Contact forces on a line: energy bounds for ABCD with masses 4 : 1 : 1 : 4

Particles on a continuous line, at zero total momentum, have H = Σpᵢ²/2mᵢ − Σgᵢⱼ δ(xᵢ − xⱼ), with ħ = 1, masses m_A = 4, m_B = 1, m_C = 1 and m_D = 4, and couplings g_AB = 4, g_AC = 4, g_AD = 1, g_BC = 1, g_BD = 4 and g_CD = 2. Bound the bottom E of the spectrum of ABCD, and test its stability.

Bounds given as decimals are rounded outwards (lower ones down, upper ones up), and decimal values of ε down. Percentages come from the printed numbers.

Pairs. If the kinetic energy is shared out as Σaᵢⱼpᵢⱼ², with pᵢⱼ conjugate to xᵢ − xⱼ, each attractive pair contributes at least −g²/4a. With μ the reduced mass, the naive a = 1/(6μ) drops the pairs' overall motion, and Hall and Post's a = (mᵢ + mⱼ)/(2μΣm) does not. Their optimized version also mixes spectators' momenta into each pᵢⱼ (particles are numbered alphabetically). Percentages are gaps to the best upper bound, relative to its size.
The attractive pairs AB, AC, AD, BC, BD and CD get a = (5/24, 5/24, 1/12, 1/3, 5/24, 5/24) and E ≥ −96/5 − 96/5 − 3 − 3/4 − 96/5 − 24/5 = −1323/20 (103%), or a = (5/16, 5/16, 1/5, 1/5, 5/16, 5/16) and E ≥ −64/5 − 64/5 − 5/4 − 5/4 − 64/5 − 16/5 = −441/10 (35%). With p₁₂ = (p₁ − p₂)/2 + (11/40)p₃ + (11/80)p₄, p₁₃ = (p₁ − p₃)/2 + (31/98)p₂ + (13/49)p₄, p₁₄ = (p₁ − p₄)/2 + (1/60)p₂ + (7/60)p₃, p₂₃ = (p₂ − p₃)/2 + (9/142)p₁ + (15/142)p₄, p₂₄ = (p₂ − p₄)/2 − (5/41)p₁ − (15/82)p₃ and p₃₄ = (p₃ − p₄)/2 − (19/112)p₁ − (15/56)p₂, the shares can be a = (0.40595, 0.44161, 0.089099, 0.13536, 0.40137, 0.23478), rounded down, and E ≥ −37.79 (16%).

Orderings. Cut space into the orderings of the particles, and split each contact's g into shares y and y′ for the two orderings that meet there. In one ordering, give the particles numbers u that step up by y from left to right. Completing the squares |∂ᵢΨ + 2mᵢuᵢΨ|², with Σmu shifted to 0, absorbs those shares and leaves the energy ε = −2[Σmu² − (Σmu)²/Σm], so E ≥ min ε. One choice is y = g/2. Another is Barta's, 2mᵢuᵢ = −∂ᵢ ln ψ for ψ = exp(−Σκᵢⱼ|xᵢ − xⱼ|) with κ = μg, and then ε is ψ's local energy. Mirror images are counted together.
Here κ = 16/5 (AB), 16/5 (AC), 2 (AD), 1/2 (BC), 16/5 (BD) and 8/5 (CD).
ordering | ε for y = g/2 | 2mu from ψ | its ε
ABCD | −1001/20 | −42/5, −1/2, 21/10, 34/5 | −16.93
ABDC | −401/5 | −42/5, −1/2, 18/5, 53/10 | −24.61
ACBD | −325/4 | −42/5, 11/10, 1/2, 34/5 | −15.33
ACDB | −289/5 | −42/5, 11/10, 2/5, 69/10 | −133/4
ADBC | −85/4 | −42/5, −14/5, 59/10, 53/10 | −165/4
ADCB | −169/20 | −42/5, −14/5, 43/10, 69/10 | −857/20
BACD | −296/5 | −69/10, −2, 21/10, 34/5 | −32.29
BADC | −281/20 | −69/10, −2, 18/5, 53/10 | −39.97
BCAD | −85/4 | −69/10, −43/10, 22/5, 34/5 | −165/4
BDAC | −85/4 | −69/10, −2/5, 2, 53/10 | −38.37
CABD | −464/5 | −53/10, −2, 1/2, 34/5 | −409/20
CBAD | −85/4 | −53/10, −59/10, 22/5, 34/5 | −793/20
Halving is limited by CABD, where u = (0, 2, 4, 6) and E ≥ −2[176 − 36²/10] = −464/5 (184%). Barta's choice is limited by ADCB, and gives E ≥ −857/20 (31%).

Best shares. Maximizing min ε, with y + y′ ≥ g at each contact, is a convex problem, whose solution is rounded here. The last column compares its multipliers with the orderings' probabilities in the best one-term trial state, each rounded so that they add up to 1.
ordering | y | ε | probability
ABCD | 1.39, 1.19, 0.18 | −33.06 | 0.039 / 0.053
ABDC | 1.07, 1.06, 1.82 | −33.13 | 0.076 / 0.081
ACBD | 1.82, −0.19, 1.23 | −33.04 | 0.042 / 0.061
ACDB | 1.73, −0.15, 2.77 | −33.05 | 0.075 / 0.076
ADBC | 0.6, 2.94, −0.19 | −33.13 | 0.086 / 0.072
ADCB | 0.64, 2.15, 1.19 | −33.12 | 0.068 / 0.059
BACD | 2.61, 1.59, −0.01 | −33.04 | 0.075 / 0.078
BADC | 2.93, 0.62, 2.01 | −33.13 | 0.130 / 0.119
BCAD | 1.09, 2.41, 0.36 | −33.16 | 0.078 / 0.069
BDAC | 3.02, 0.38, 2.27 | −33.18 | 0.146 / 0.137
CABD | 2.18, 0.97, 0.98 | −33.13 | 0.089 / 0.110
CBAD | −0.09, 3.03, 0.4 | −33.11 | 0.096 / 0.085
So E ≥ −33.18, and with six decimals in y, E ≥ −33.12 (1.5%, 0.09 s).

Upper bounds. The state exp(−Σ c × gap between neighbours) is continuous if each rate c depends only on the two groups that the gap separates, and an ordering then has weight Π1/c, as does its mirror image.
Barta's ψ has c = 42/5 (A|BCD), 69/10 (B|ACD), 53/10 (C|ABD), 34/5 (D|ABC), 89/10 (AB|CD), 73/10 (AC|BD) and 56/5 (AD|BC), and the weighted mean of its unrounded ε gives E ≤ −31.72. Rates (9.4, 6.4, 5.2, 8, 9.8, 8.5, 11) give −32.37, and a sum of six such terms gives −32.64 (11 s).

Result. The same method bounds the fragments, whose energies are the break-up thresholds. For the whole cluster, −33.12 ≤ E ≤ −32.64. The thresholds obey E(ABD) ≥ −18.82, E(ABC) ≥ −14.74, E(BD) + E(AC) ≥ −12.80 and E(ACD) ≥ −11.71, and the rest are no lower than the last, so ABCD is stable by at least 13.